Anticommuting sets for ten Majorana fermions with ten couplings

The γᵢ are Hermitian, with γᵢγⱼ + γⱼγᵢ = 2δᵢⱼ, and act on 32 states, of both fermion parities. A string is a Hermitian product such as iγ₁γ₂, and squares to 1. Enclose the lowest eigenvalue E₀ of
  (a) H = iγ₁γ₃ + 2iγ₁γ₆ + 2iγ₆γ₉ + γ₁γ₂γ₆γ₇ − 2γ₁γ₂γ₇γ₈ + 2γ₂γ₃γ₄γ₆ − 2γ₂γ₃γ₆γ₇ − γ₂γ₄γ₅γ₆ − γ₃γ₄γ₅γ₇ + γ₃γ₈γ₉γ₁₀
  (b) H = iγ₁γ₃ + iγ₁γ₆ − iγ₆γ₉ + γ₁γ₂γ₆γ₇ − γ₁γ₂γ₇γ₈ + γ₂γ₃γ₄γ₆ − γ₂γ₃γ₆γ₇ − γ₂γ₄γ₅γ₆ − γ₃γ₄γ₅γ₇ + γ₃γ₈γ₉γ₁₀

Bounds are rounded outwards (lower ones down, upper ones up). Percentages come from the rounded numbers as printed.

(a) Giving each term its own lowest eigenvalue, E₀ ≥ −15. These terms anticommute:
  iγ₁γ₃ with iγ₁γ₆, γ₁γ₂γ₆γ₇, γ₁γ₂γ₇γ₈, γ₂γ₃γ₄γ₆, γ₂γ₃γ₆γ₇, γ₃γ₄γ₅γ₇, γ₃γ₈γ₉γ₁₀
  iγ₁γ₆ with iγ₆γ₉, γ₁γ₂γ₇γ₈, γ₂γ₃γ₄γ₆, γ₂γ₃γ₆γ₇, γ₂γ₄γ₅γ₆
  iγ₆γ₉ with γ₁γ₂γ₆γ₇, γ₂γ₃γ₄γ₆, γ₂γ₃γ₆γ₇, γ₂γ₄γ₅γ₆, γ₃γ₈γ₉γ₁₀
  γ₁γ₂γ₆γ₇ with γ₁γ₂γ₇γ₈, γ₂γ₃γ₆γ₇, γ₃γ₄γ₅γ₇
  γ₁γ₂γ₇γ₈ with γ₂γ₃γ₄γ₆, γ₂γ₄γ₅γ₆, γ₃γ₄γ₅γ₇, γ₃γ₈γ₉γ₁₀
  γ₂γ₃γ₄γ₆ with γ₂γ₃γ₆γ₇, γ₂γ₄γ₅γ₆, γ₃γ₈γ₉γ₁₀
  γ₂γ₃γ₆γ₇ with γ₃γ₈γ₉γ₁₀
  γ₃γ₄γ₅γ₇ with γ₃γ₈γ₉γ₁₀
A sum Σ aP of mutually anticommuting strings squares to Σ a², so it is at least −√(Σ a²). Splitting the terms into such groups,
  iγ₁γ₃ − γ₃γ₄γ₅γ₇ + γ₁γ₂γ₆γ₇ ≥ −√(1 + 1 + 1) = −√3
  2iγ₁γ₆ + 2γ₂γ₃γ₄γ₆ − γ₂γ₄γ₅γ₆ − 2γ₁γ₂γ₇γ₈ ≥ −√(4 + 4 + 1 + 4) = −√13
  −2γ₂γ₃γ₆γ₇ + 2iγ₆γ₉ + γ₃γ₈γ₉γ₁₀ ≥ −√(4 + 4 + 1) = −3
and E₀ ≥ −3 − √3 − √13 ≥ −8.3377.

Putting a = ⟨P⟩ gives Σ⟨P⟩² ≤ 1 on any such set. These inequalities can be added with weights, even where the sets overlap. The weighted sets
  1 × {iγ₁γ₃, γ₁γ₂γ₆γ₇, γ₁γ₂γ₇γ₈, γ₃γ₄γ₅γ₇}
  1 × {iγ₁γ₆, γ₁γ₂γ₇γ₈, γ₂γ₃γ₄γ₆, γ₂γ₄γ₅γ₆}
  1 × {iγ₁γ₆, iγ₆γ₉, γ₂γ₃γ₄γ₆, γ₂γ₃γ₆γ₇}
  1 × {iγ₆γ₉, γ₂γ₃γ₄γ₆, γ₂γ₃γ₆γ₇, γ₃γ₈γ₉γ₁₀}
add up to ⟨iγ₁γ₃⟩² + 2⟨iγ₁γ₆⟩² + 2⟨iγ₆γ₉⟩² + ⟨γ₁γ₂γ₆γ₇⟩² + 2⟨γ₁γ₂γ₇γ₈⟩² + 3⟨γ₂γ₃γ₄γ₆⟩² + 2⟨γ₂γ₃γ₆γ₇⟩² + ⟨γ₂γ₄γ₅γ₆⟩² + ⟨γ₃γ₄γ₅γ₇⟩² + ⟨γ₃γ₈γ₉γ₁₀⟩² ≤ 4. By Cauchy–Schwarz, with each squared coupling divided by its coefficient in that sum,
  ⟨H⟩² ≤ 4·(1 + 4/2 + 4/2 + 1 + 4/2 + 4/3 + 4/2 + 1 + 1 + 1) = 172/3,
so E₀ ≥ −7.5719.

For an upper bound, start from the uniform mixture with γ₁γ₂γ₇γ₈ = 1, iγ₆γ₉ = −1. With c = cos θ and s = sin θ, U = exp(iθG/2) has U†PU = cP + i·sPG if P anticommutes with G. Apply U in turn for
  G = γ₂γ₃γ₇γ₉, c₁ = 21/29, s₁ = 20/29
  G = iγ₁γ₂γ₃γ₄γ₅γ₈, c₂ = 4/5, s₂ = −3/5
  G = iγ₁γ₉, c₃ = 12/13, s₃ = 5/13
  G = γ₂γ₃γ₄γ₉, c₄ = 12/13, s₄ = 5/13
Only products of the fixed strings have nonzero means in the starting state, so ⟨iγ₁γ₃⟩ = ⟨γ₁γ₂γ₆γ₇⟩ = ⟨γ₃γ₈γ₉γ₁₀⟩ = 0, ⟨iγ₁γ₆⟩ = −c₁s₃ = −105/377, ⟨iγ₆γ₉⟩ = −c₁c₃c₄ = −3024/4901, ⟨γ₁γ₂γ₇γ₈⟩ = c₂c₃c₄ = 576/845, ⟨γ₂γ₃γ₄γ₆⟩ = −c₁c₃s₄ = −1260/4901, ⟨γ₂γ₃γ₆γ₇⟩ = s₁ = 20/29, ⟨γ₂γ₄γ₅γ₆⟩ = −s₁s₂ = 12/29, ⟨γ₃γ₄γ₅γ₇⟩ = −s₂ = 3/5. This gives ⟨H⟩ = 2·(−105/377) + 2·(−3024/4901) − 2·(576/845) + 2·(−1260/4901) − 2·(20/29) − 12/29 − 3/5 ≤ −6.0616.

Hence −7.5719 ≤ E₀ ≤ −6.0616, a gap of 25% of the trial energy's depth below the spectrum's mean (at 0). Numerically (uncertified) E₀ ≈ −7.2821, so the upper bound has 81% of the slack.

(b) Term by term, E₀ ≥ −10. Grouping the terms,
  iγ₁γ₃ − γ₃γ₄γ₅γ₇ + γ₁γ₂γ₆γ₇ − γ₁γ₂γ₇γ₈ ≥ −√(1 + 1 + 1 + 1) = −2
  iγ₁γ₆ + γ₂γ₃γ₄γ₆ − γ₂γ₄γ₅γ₆ − iγ₆γ₉ ≥ −√(1 + 1 + 1 + 1) = −2
  −γ₂γ₃γ₆γ₇ + γ₃γ₈γ₉γ₁₀ ≥ −√(1 + 1) = −√2
and E₀ ≥ −4 − √2 ≥ −5.4143.

The weighted sets
  3 × {iγ₁γ₃, γ₁γ₂γ₆γ₇, γ₁γ₂γ₇γ₈, γ₃γ₄γ₅γ₇}
  1 × {iγ₁γ₆, γ₁γ₂γ₇γ₈, γ₂γ₃γ₄γ₆, γ₂γ₄γ₅γ₆}
  2 × {iγ₁γ₆, iγ₆γ₉, γ₂γ₃γ₄γ₆, γ₂γ₄γ₅γ₆}
  1 × {iγ₁γ₃, γ₂γ₃γ₄γ₆, γ₂γ₃γ₆γ₇, γ₃γ₈γ₉γ₁₀}
  2 × {iγ₆γ₉, γ₂γ₃γ₄γ₆, γ₂γ₃γ₆γ₇, γ₃γ₈γ₉γ₁₀}
add up to 4⟨iγ₁γ₃⟩² + 3⟨iγ₁γ₆⟩² + 4⟨iγ₆γ₉⟩² + 3⟨γ₁γ₂γ₆γ₇⟩² + 4⟨γ₁γ₂γ₇γ₈⟩² + 6⟨γ₂γ₃γ₄γ₆⟩² + 3⟨γ₂γ₃γ₆γ₇⟩² + 3⟨γ₂γ₄γ₅γ₆⟩² + 3⟨γ₃γ₄γ₅γ₇⟩² + 3⟨γ₃γ₈γ₉γ₁₀⟩² ≤ 9. By Cauchy–Schwarz,
  ⟨H⟩² ≤ 9·(1/4 + 1/3 + 1/4 + 1/3 + 1/4 + 1/6 + 1/3 + 1/3 + 1/3 + 1/3) = 105/4,
so E₀ ≥ −√105/2 ≥ −5.1235.

For an upper bound, start from the uniform mixture with γ₂γ₄γ₅γ₆ = 1, γ₁γ₂γ₆γ₇ = γ₃γ₈γ₉γ₁₀ = −1. Apply U in turn for
  G = iγ₁γ₃, c₁ = 21/29, s₁ = 20/29
  G = γ₁γ₂γ₄γ₅, c₂ = 15/17, s₂ = 8/17
  G = iγ₃γ₅, c₃ = 12/13, s₃ = −5/13
  G = γ₂γ₄γ₅γ₉, c₄ = 24/25, s₄ = −7/25
Then ⟨iγ₁γ₃⟩ = ⟨γ₁γ₂γ₇γ₈⟩ = 0, ⟨iγ₁γ₆⟩ = −s₂ = −8/17, ⟨iγ₆γ₉⟩ = −c₂c₃s₄ = 252/1105, ⟨γ₁γ₂γ₆γ₇⟩ = −c₁c₄ = −504/725, ⟨γ₂γ₃γ₄γ₆⟩ = c₂s₃ = −75/221, ⟨γ₂γ₃γ₆γ₇⟩ = s₁c₂c₃c₄ = 3456/6409, ⟨γ₂γ₄γ₅γ₆⟩ = c₂c₃c₄ = 864/1105, ⟨γ₃γ₄γ₅γ₇⟩ = s₁ = 20/29, ⟨γ₃γ₈γ₉γ₁₀⟩ = −c₁c₃c₄ = −6048/9425. This gives ⟨H⟩ = −8/17 − 252/1105 − 504/725 − 75/221 − 3456/6409 − 864/1105 − 20/29 − 6048/9425 = −8267/1885 ≤ −4.3856.

Hence −5.1235 ≤ E₀ ≤ −4.3856, a gap of 17% of the trial energy's depth below the spectrum's mean (at 0). Numerically E₀ ≈ −4.9236, so the upper bound has 73% of the slack.